CH⁵⁺ at a bond length of 0.12: a two-sided bound from Temple's inequality, with a James–Coolidge function

Electrons 1 and 2 move around two fixed nuclei on the z axis: A, of charge 6, at z = −0.06, and B, of charge 1, at z = 0.06. Electron 1's distances from them are a₁ and b₁, electron 2's are a₂ and b₂, u is the distance between the electrons, and ∇ acts on the coordinates of both. E is the ground-state energy. In atomic units, without the constant Coulomb energy between A and B,
  H = −∇²/2 + V, with V = −6/a₁ − 6/a₂ − 1/b₁ − 1/b₂ + 1/u.
The task is to bound E from both sides, without a basis set. Proved bounds are rounded outwards at each step, starting from unrounded values, and the window comes from the printed bounds.

Use the prolate spheroidal coordinates λ₁ = (a₁ + b₁)/0.12 and μ₁ = (a₁ − b₁)/0.12, let p₁ = λ₁² − μ₁², and likewise for electron 2, so that V = 1/u − 350λ₁/(3p₁) − 350λ₂/(3p₂) + 250μ₁/(3p₁) + 250μ₂/(3p₂). The ground state is unique and positive, so it is a function of λ₁, μ₁, λ₂, μ₂ and u that is symmetric in 1 and 2. With Δ = ∇²,
  |∇λ₁|² = 2500(λ₁² − 1)/(9p₁), |∇μ₁|² = 2500(1 − μ₁²)/(9p₁), |∇u|² = 2, Δλ₁ = 5000λ₁/(9p₁), Δμ₁ = −5000μ₁/(9p₁), Δu = 4/u,
  ∇λ₁·∇u = (λ₁(p₁ − λ₂² − μ₂² + 2500u²/9) + 2λ₂μ₁μ₂)/(2up₁),
  ∇μ₁·∇u = −(μ₁(−p₁ − λ₂² − μ₂² + 2500u²/9) + 2λ₁λ₂μ₂)/(2up₁),
and likewise with 1 and 2 exchanged. The other products of gradients are 0.

Let E₁ be the next level among states of this form. On these states (H − E)(H − E₁) ≥ 0, as no level lies between. For a trial state with mean ⟨H⟩ < E₁ and variance σ² = ⟨H²⟩ − ⟨H⟩², that gives
  ⟨H⟩ − σ²/(E₁ − ⟨H⟩) ≤ E ≤ ⟨H⟩ (Temple's inequality).
E₁ may be replaced by a proved lower bound that is still above ⟨H⟩, but not by a variational estimate, which is too high. So first bound E₁ from below.

Leaving out the repulsion can only lower each level, and leaves sums of two orbital energies. The two orbitals have opposite angular momenta about the axis, and a larger angular momentum costs more. The lowest such state of this form is 1σ², and every other is at least as high as 1σ2σ or 1π².

To bound the orbital energies from below, let T = (k² − ∇²)/2 for one electron, and let −U be its attraction to the nuclei. By the Birman–Schwinger principle, it has as many levels below −k²/2 as kT⁻¹U has eigenvalues above k. For one nucleus of charge Z, that operator's eigenvalues are Z/n, and its eigenfunctions are the Sturmians of shell n, which are hydrogen-like orbitals that all have the exponent k. Keep the shells n ≤ N on each nucleus, and raise its other eigenvalues to Z/(N + 1). The result is the constant 7/(N + 1) plus an operator of finite rank, whose eigenvalues come from the Sturmians' overlaps, such as (1 + kR) exp(−kR) for two 1s Sturmians a distance R apart. Solving for k, separately for each parity in x and y, gives these lower bounds:
  orbital | N = 1 | N = 2 | N = 3
  1σ | −23.40 | −23.27 | −23.25
  2σ | −6.34 | −6.21 | −6.20
  1π | −6.13 | −6.11 | −6.10
Those for N = 3 were verified in interval arithmetic. They give −29.45 for 1σ2σ and −12.20 for 1π², which proves E₁ ≥ −29.45.

Now take ψ = P exp(−S), with P a polynomial and S = α(λ₁ + λ₂) + β(μ₁ + μ₂). Then
  Hψ = (WP + ∇S·∇P − ΔP/2) exp(−S), with W = V + ΔS/2 − |∇S|²/2.
If every term of P has a factor 1 + u/2 or u², the pole 1/u cancels. The variance is the mean square of Hψ/ψ − ⟨H⟩, the deviation of the local energy. The tables of regions show where that is large, but do not steer the search. Each round screens the unused terms in a fixed list of 46, with rough integrals and exponents. It shortlists the three that look best and, at random, up to three that look poorer, optimizes these more accurately, and keeps whichever gives the least σ². From round 4 on, it also keeps the runner-up, not counting near-ties, if that cuts σ² by a further 12% or so. For each state that is kept, P is optimized again after S is rounded. These rounds are only computed, and the last state is then treated rigorously.

Start with S = 0.4(λ₁ + λ₂) + 0.31(μ₁ + μ₂) and P = 1 + u/2.
Then ⟨H⟩ ≈ −42.40 and σ² ≈ 3.3. Temple's correction is about 3.3/13 ≈ 0.25.

Round 1. Of five regions, which may overlap, these have the largest shares of the variance:
  region | probability | share of σ² | mean deviation there
  u < 0.2 | 19% | 37% | −1.1
  an electron within 0.1 of a nucleus | 33% | 66% | −0.3
  μ₁μ₂ > 0.4 | 13% | 26% | −1.5
With the parameters that minimize σ² for each shortlisted term:
  term | its coefficient | ⟨H⟩ | σ²
  (1 + u/2)(λ₁μ₁² + λ₂μ₂²) | 0.0074 | −42.40 | 2.22
  (1 + u/2)(μ₁² + μ₂²) | 0.011 | −42.40 | 1.82
  (1 + u/2)(μ₁ + μ₂) | no gain (meaning under about 1%)
  u²(λ₁λ₂μ₁ + λ₁λ₂μ₂) | no gain
  (1 + u/2)(λ₁ + λ₂) | no gain
  (1 + u/2)(λ₁μ₂² + λ₂μ₁²) | 0.0020 | −42.40 | 2.16
Keep (1 + u/2)(μ₁² + μ₂²). Rounded, S = 0.4(λ₁ + λ₂) + 0.3(μ₁ + μ₂) and P = (1 + u/2)(1 + 0.01(μ₁² + μ₂²)).
Then ⟨H⟩ ≈ −42.40 and σ² ≈ 1.9. Temple's correction is about 1.9/13 ≈ 0.15.

Round 2. Of five regions, which may overlap, these have the largest shares of the variance:
  region | probability | share of σ² | mean deviation there
  u < 0.2 | 19% | 36% | −1.2
  an electron within 0.1 of a nucleus | 33% | 43% | −0.1
  μ₁μ₂ > 0.4 | 13% | 23% | −1.2
With the parameters that minimize σ² for each shortlisted term:
  term | its coefficient | ⟨H⟩ | σ²
  μ₁μ₂u³ | 0.052 | −42.406 | 1.79
  u² | −0.34 | −42.418 | 0.578
  u³ | −0.29 | −42.413 | 1.28
  (1 + u/2)(λ₁ + λ₂) | no gain
  u³(λ₁μ₂ + λ₂μ₁) | no gain
  u²(λ₁ + λ₂) | −0.017 | −42.411 | 1.31
Keep u². Rounded, S = 0.395(λ₁ + λ₂) + 0.302(μ₁ + μ₂) and P = (1 + u/2)(1 + 0.013(μ₁² + μ₂²)) − 0.3u².
Then ⟨H⟩ ≈ −42.420 and σ² ≈ 0.60. Temple's correction is about 0.60/13 ≈ 0.046.

Round 3. Of five regions, which may overlap, these have the largest shares of the variance:
  region | probability | share of σ² | mean deviation there
  u < 0.2 | 20% | 34% | −0.4
  an electron within 0.1 of a nucleus | 33% | 54% | −0.2
  μ₁μ₂ > 0.4 | 14% | 17% | −0.2
With the parameters that minimize σ² for each shortlisted term:
  term | its coefficient | ⟨H⟩ | σ²
  (1 + u/2)(λ₁² + λ₂²) | 0.00092 | −42.424 | 0.430
  u³ | 0.28 | −42.421 | 0.419
  u³(λ₁μ₂ + λ₂μ₁) | no gain
  u³(μ₁² + μ₂²) | no gain
One more, within 2% of the best, is left out of the table.
Keep u³. Rounded, S = 0.395(λ₁ + λ₂) + 0.302(μ₁ + μ₂) and P = (1 + u/2)(1 + 0.012(μ₁² + μ₂²)) − 0.5u² + 0.28u³.
Then ⟨H⟩ ≈ −42.422 and σ² ≈ 0.43. Temple's correction is about 0.43/13 ≈ 0.033.

Round 4. Of five regions, which may overlap, these have the largest shares of the variance:
  region | probability | share of σ² | mean deviation there
  u < 0.2 | 20% | 29% | 0.1
  an electron within 0.1 of a nucleus | 33% | 62% | −0.2
  μ₁μ₂ > 0.4 | 14% | 20% | −0.1
With the parameters that minimize σ² for each shortlisted term:
  term | its coefficient | ⟨H⟩ | σ²
  u²(λ₁λ₂μ₁ + λ₁λ₂μ₂) | no gain
  (1 + u/2)(λ₁² + λ₂²) | 0.00067 | −42.425 | 0.345
  λ₁λ₂(1 + u/2) | −0.00069 | −42.423 | 0.361
  u²(μ₁²μ₂ + μ₁μ₂²) | no gain
One more, within 2% of the best, is left out of the table.
The table's best two together give σ² ≈ 0.285.
Keep (1 + u/2)(λ₁² + λ₂²) and λ₁λ₂(1 + u/2). Rounded, S = 0.394(λ₁ + λ₂) + 0.302(μ₁ + μ₂) and P = (1 + u/2)(1 + 0.012(μ₁² + μ₂²) + 0.0006(λ₁² + λ₂²) − 0.00075λ₁λ₂) − 0.6u² + 0.3u³.
Then ⟨H⟩ ≈ −42.425 and σ² ≈ 0.29. Temple's correction is about 0.29/13 ≈ 0.022.

Round 5. Of five regions, which may overlap, these have the largest shares of the variance:
  region | probability | share of σ² | mean deviation there
  u < 0.2 | 20% | 36% | 0.1
  an electron within 0.1 of a nucleus | 33% | 57% | −0.1
  μ₁μ₂ > 0.4 | 14% | 22% | 0.1
With the parameters that minimize σ² for each shortlisted term:
  term | its coefficient | ⟨H⟩ | σ²
  (1 + u/2)(λ₁μ₁ + λ₂μ₂) | 0.0021 | −42.427 | 0.262
  u⁴ | −0.26 | −42.426 | 0.255
  u³(μ₁ + μ₂) | no gain
  (1 + u/2)(λ₁²λ₂ + λ₁λ₂²) | −0.000073 | −42.426 | 0.268
Keep u⁴. Rounded, S = 0.394(λ₁ + λ₂) + 0.302(μ₁ + μ₂) and P = (1 + u/2)(1 + 0.012(μ₁² + μ₂²) + 0.0006(λ₁² + λ₂²) − 0.0008λ₁λ₂) − 0.7u² + 0.64u³ − 0.26u⁴.
Then ⟨H⟩ ≈ −42.426 and σ² ≈ 0.26. Temple's correction is about 0.26/13 ≈ 0.020.

Round 6. With the parameters that minimize σ² for each shortlisted term:
  term | its coefficient | ⟨H⟩ | σ²
  λ₁λ₂u² | 0.0016 | −42.426 | 0.231
  u²(λ₁ + λ₂) | 0.020 | −42.426 | 0.224
  u³(μ₁² + μ₂²) | −0.012 | −42.426 | 0.248
  (1 + u/2)(λ₁μ₁ + λ₂μ₂) | 0.0021 | −42.427 | 0.232
Keep u²(λ₁ + λ₂). Rounded, S = 0.391(λ₁ + λ₂) + 0.301(μ₁ + μ₂) and P = (1 + u/2)(1 + 0.013(μ₁² + μ₂²) + 0.00034(λ₁² + λ₂²) − 0.0014λ₁λ₂) − 0.77u² + 0.5u³ − 0.3u⁴ + 0.02u²(λ₁ + λ₂).
Then ⟨H⟩ ≈ −42.426 and σ² ≈ 0.23. Temple's correction is about 0.23/13 ≈ 0.018.

Round 7. Of five regions, which may overlap, these have the largest shares of the variance:
  region | probability | share of σ² | mean deviation there
  u < 0.2 | 20% | 34% | 0.1
  an electron within 0.1 of a nucleus | 33% | 62% | −0.1
  μ₁μ₂ > 0.4 | 14% | 22% | 0.2
With the parameters that minimize σ² for each shortlisted term:
  term | its coefficient | ⟨H⟩ | σ²
  (1 + u/2)(λ₁μ₁ + λ₂μ₂) | 0.0020 | −42.427 | 0.201
  u³(μ₁ + μ₂) | no gain
  (1 + u/2)(μ₁³ + μ₂³) | 0.0011 | −42.426 | 0.212
One more, within 2% of the best, is left out of the table.
Keep (1 + u/2)(λ₁μ₁ + λ₂μ₂). Rounded, S = 0.391(λ₁ + λ₂) + 0.302(μ₁ + μ₂) and P = (1 + u/2)(1 + 0.013(μ₁² + μ₂²) + 0.0004(λ₁² + λ₂²) − 0.0013λ₁λ₂ + 0.002(λ₁μ₁ + λ₂μ₂)) − 0.77u² + 0.5u³ − 0.3u⁴ + 0.02u²(λ₁ + λ₂).
Then ⟨H⟩ ≈ −42.427 and σ² ≈ 0.20. Temple's correction is about 0.20/13 ≈ 0.015.

Round 8. With the parameters that minimize σ² for each shortlisted term:
  term | its coefficient | ⟨H⟩ | σ²
  μ₁μ₂u³ | no gain
  (1 + u/2)(λ₁λ₂μ₁ + λ₁λ₂μ₂) | −0.00025 | −42.427 | 0.188
  u²(λ₁² + λ₂²) | −0.0014 | −42.427 | 0.182
  u²(λ₁μ₁μ₂ + λ₂μ₁μ₂) | no gain
One more, within 2% of the best, is left out of the table.
Keep u²(λ₁² + λ₂²). Rounded, S = 0.391(λ₁ + λ₂) + 0.302(μ₁ + μ₂) and P = (1 + u/2)(1 + 0.013(μ₁² + μ₂²) + 0.0005(λ₁² + λ₂²) − 0.0016λ₁λ₂ + 0.002(λ₁μ₁ + λ₂μ₂)) − 0.8u² + 0.4u³ − 0.16u⁴ + 0.032u²(λ₁ + λ₂) − 0.0014u²(λ₁² + λ₂²).
Then ⟨H⟩ ≈ −42.427 and σ² ≈ 0.18. Temple's correction is about 0.18/13 ≈ 0.014.

Round 9. Of five regions, which may overlap, these have the largest shares of the variance:
  region | probability | share of σ² | mean deviation there
  u < 0.2 | 20% | 36% | 0.1
  an electron within 0.1 of a nucleus | 33% | 65% | −0.1
  μ₁μ₂ > 0.4 | 13% | 23% | within ±0.05
With the parameters that minimize σ² for each shortlisted term:
  term | its coefficient | ⟨H⟩ | σ²
  (1 + u/2)(λ₁³ + λ₂³) | 0.000075 | −42.428 | 0.162
  u³(λ₁ + λ₂) | no gain
  u²(μ₁ + μ₂) | no gain
  u²(λ₁²μ₁ + λ₂²μ₂) | no gain
  (1 + u/2)(λ₁λ₂μ₁ + λ₁λ₂μ₂) | −0.00026 | −42.427 | 0.168
One more, within 2% of the best, is left out of the table.
Keep (1 + u/2)(λ₁³ + λ₂³). Rounded, S = 0.389(λ₁ + λ₂) + 0.302(μ₁ + μ₂) and P = (1 + u/2)(1 + 0.013(μ₁² + μ₂²) − 0.0002(λ₁² + λ₂²) − 0.0016λ₁λ₂ + 0.002(λ₁μ₁ + λ₂μ₂) + 0.00008(λ₁³ + λ₂³)) − 0.8u² + 0.33u³ − 0.04u⁴ + 0.04u²(λ₁ + λ₂) − 0.0027u²(λ₁² + λ₂²).
Then ⟨H⟩ ≈ −42.427 and σ² ≈ 0.17. Temple's correction is about 0.17/13 ≈ 0.013.

Round 10. With the parameters that minimize σ² for each shortlisted term:
  term | its coefficient | ⟨H⟩ | σ²
  (1 + u/2)(μ₁³ + μ₂³) | 0.0012 | −42.428 | 0.144
  u²(μ₁³ + μ₂³) | 0.0067 | −42.428 | 0.152
  u²(μ₁²μ₂ + μ₁μ₂²) | no gain
  (1 + u/2)(μ₁ + μ₂) | no gain
  (1 + u/2)(λ₁λ₂μ₁ + λ₁λ₂μ₂) | −0.00026 | −42.428 | 0.147
Keep (1 + u/2)(μ₁³ + μ₂³). Rounded, S = 0.39(λ₁ + λ₂) + 0.304(μ₁ + μ₂) and P = (1 + u/2)(1 + 0.013(μ₁² + μ₂²) − 0.00007(λ₁² + λ₂²) − 0.0015λ₁λ₂ + 0.0022(λ₁μ₁ + λ₂μ₂) + 0.00007(λ₁³ + λ₂³) + 0.0013(μ₁³ + μ₂³)) − 0.8u² + 0.34u³ − 0.048u⁴ + 0.037u²(λ₁ + λ₂) − 0.0026u²(λ₁² + λ₂²).
Then ⟨H⟩ ≈ −42.427 and σ² ≈ 0.15. Temple's correction is about 0.15/13 ≈ 0.012.

Round 11. Of five regions, which may overlap, these have the largest shares of the variance:
  region | probability | share of σ² | mean deviation there
  u < 0.2 | 20% | 43% | 0.1
  an electron within 0.1 of a nucleus | 33% | 61% | within ±0.05
  μ₁μ₂ > 0.4 | 14% | 26% | 0.1
With the parameters that minimize σ² for each shortlisted term:
  term | its coefficient | ⟨H⟩ | σ²
  u²(μ₁² + μ₂²) | −0.0093 | −42.428 | 0.136
  (1 + u/2)(λ₁ + λ₂) | 0.049 | −42.428 | 0.111
  (1 + u/2)(λ₁λ₂μ₁ + λ₁λ₂μ₂) | −0.00026 | −42.428 | 0.130
  (1 + u/2)(λ₁μ₂² + λ₂μ₁²) | −0.00028 | −42.428 | 0.139
Keep (1 + u/2)(λ₁ + λ₂). Rounded, S = 0.434(λ₁ + λ₂) + 0.304(μ₁ + μ₂) and P = (1 + u/2)(1 + 0.017(μ₁² + μ₂²) + 0.00005(λ₁² + λ₂²) − 0.0003λ₁λ₂ + 0.004(λ₁μ₁ + λ₂μ₂) + 0.00019(λ₁³ + λ₂³) + 0.0016(μ₁³ + μ₂³) + 0.049(λ₁ + λ₂)) − u² + 0.4u³ + 0.1u⁴ + 0.043u²(λ₁ + λ₂) − 0.005u²(λ₁² + λ₂²).
Then ⟨H⟩ ≈ −42.428 and σ² ≈ 0.11. Temple's correction is about 0.11/13 ≈ 0.0085.
One more round still finds a gain, but only 11 rounds were planned, so stop here.

For the last state kept, Neumann's expansion of 1/u reduces the integrals to one dimension, where they were enclosed in interval arithmetic. One term of (Hψ)² has a factor 1/u², which that expansion can't treat. It is the square of a vector's component along the line between the electrons, and where they are close it was bounded by the whole vector's square, which adds a little to the variance. The result is ⟨H⟩ ≈ −42.427607 and σ² ≤ 0.117. Temple's correction is at most 0.117/12.9 ≤ 0.00907, which proves −42.43668 ≤ E ≤ −42.42760, a window of 0.0091.